Zero-point isotope shift between ¹²C³¹P⁻ and ¹³C³¹P⁻

The ¹Σ⁺ state of ¹²C³¹P⁻, not rotating, is modelled in cm⁻¹ on the whole line by

H = −7.0361 d²/dx² + V, V = 48790y² + 3500y³ + 1900y⁴ − 1000y⁵, y = 1 − e⁻ˣ < 1.

Here x = 1.9(r − 1.609) for a bond length r in Å, and the reduced mass 8.64912 u gives the kinetic coefficient K = 7.0361. V was fitted to CCSD(T)/def2-TZVPPD energies from 1.39 to 1.91 Å (rms error 5 cm⁻¹ about its unrounded minimum) and made to keep a single well outside that range; the rounded numbers define H.

For ¹³C³¹P⁻ (reduced mass 9.15846 u) V is the same and K = 6.64479. With E(K) the lowest eigenvalue, bound Δ = E(7.0361) − E(6.64479), and the rms spread of r in ¹²C³¹P⁻. All claims are about this model, not about experiment.

Bounds, including derived ones and any figure marked "at least", are rounded outwards (lower ones down, upper ones up). Percentages of Δ come from the printed bounds, and ⟨V⟩ is the printed upper bound less the kinetic energy.

Sturm's theorem gives V ≥ 47648(y + 0.0004)² − 0.32, a Morse curve, so at each K used below

E(K) ≥ 1.0004√(47648K) − K/4 − 0.32.

This is 577.16 for ¹²C³¹P⁻ and 560.92 for ¹³C³¹P⁻. The state exp(−px − be⁻ˣ) has kinetic energy Kp/2. For ¹²C³¹P⁻, p = 82.85 and b = 83.3 give 291.4704 and ⟨V⟩ ≈ 292.9934, so E ≤ 584.4638, with energy variance 14.78. For ¹³C³¹P⁻, p = 85.25 and b = 85.7 give 283.2342 and ⟨V⟩ ≈ 284.7844, so E ≤ 568.0186, with energy variance 13.55. From V ≥ 47700(y + 0.001)² − 2, the next levels are at least 1721 and 1673. Temple's inequality subtracts 14.78/1136.5 and 13.55/1105.0, leaving the lower bounds 584.4507 and 568.0063.

Subtracting gives 9 ≤ Δ ≤ 24 with the Morse bound. But H is linear in K, so E(K) is concave, and the slope Δ/0.39131 lies between those of chords reaching a distance h further out on either side, to fictitious masses. Errors in E are then multiplied by 0.39131/h, while curvature costs more as h grows. With h = 3, the Morse formula gives E(10.0361) ≥ 688.96 and E(3.64479) ≥ 415.66, so

(688.96 − 584.4638)/3 ≤ Δ/0.39131 ≤ (568.0186 − 415.66)/3, or 13.6 ≤ Δ ≤ 19.9.

The table repeats this with three grades of bound on E, each also calculated at the fictitious masses. The last multiplies the trial state by a sextic in y (4 ms per mass), which gives [584.459501, 584.459502] and [568.014527, 568.014528] for the two real ones.

Δ from | Morse | Temple | Temple, 7 functions
subtraction | [9, 24] | [16.432, 16.458] | [16.444973, 16.444975]
h = 3 | [13.6, 19.9] | [14.7, 19.2] | [14.7, 19.2]
h = 1 | [12.6, 20.0] | [15.6, 17.4] | [15.6, 17.4]
h = 0.3 | [6, 26] | [16.02, 16.90] | [16.04, 16.88]
h = 0.07 | [−25, 57] | [16.09, 16.80] | [16.17, 16.73]
h = 0.01 | [−270, 295] | [15.7, 17.2] | [16.20, 16.70]

With the Morse bound, chords at h = 3 narrow the width from 91% of Δ to 38%. With Temple's, subtraction (0.16% of Δ) beats the best chords (4.3%, at h = 0.07). With 7 functions, subtraction (1.2×10⁻⁵% of Δ) beats the best chords (3.0%, at h = 0.01). The table's best ends give 16.444973 ≤ Δ ≤ 16.444975 cm⁻¹. The harmonic rule √48790·(√7.0361 − √6.64479) = 16.5257 is too high by at least 0.080; less the Morse term 0.39131/4 it is 16.4279, too low by at least 0.017.

The slope dE/dK is ⟨−d²/dx²⟩. Chords to K = 7.0361 ± 0.007, with 11 functions, put it between 41.4195 and 41.4403, so Heisenberg's inequality gives Var x ≥ 1/(4·41.4403). In the other direction, the sum rule Σₙ(Eₙ − E₀)|x₀ₙ|² = 7.0361 gives Var x ≤ 7.0361/(E₁ − E₀). From V ≥ 47800(y + 0.002)² − 8, E₂ ≥ 2853, and Lehmann's method with 10 functions proves E₁ − E₀ ≥ 1159.92. Dividing by the scale 1.9 Å⁻¹, the rms spread of r in ¹²C³¹P⁻ lies in [4.087, 4.100] pm. A grid solution has 4.094 pm, with 0.52% of the sum rule beyond n = 1 (both uncertified). The harmonic value 4.07832 pm is too low by at least 0.0086 pm.

Gaps and ratios use the printed bounds unless stated. Intermediate decimals and uncertified values are each rounded from full precision, but the Morse term is subtracted from the harmonic rule as printed.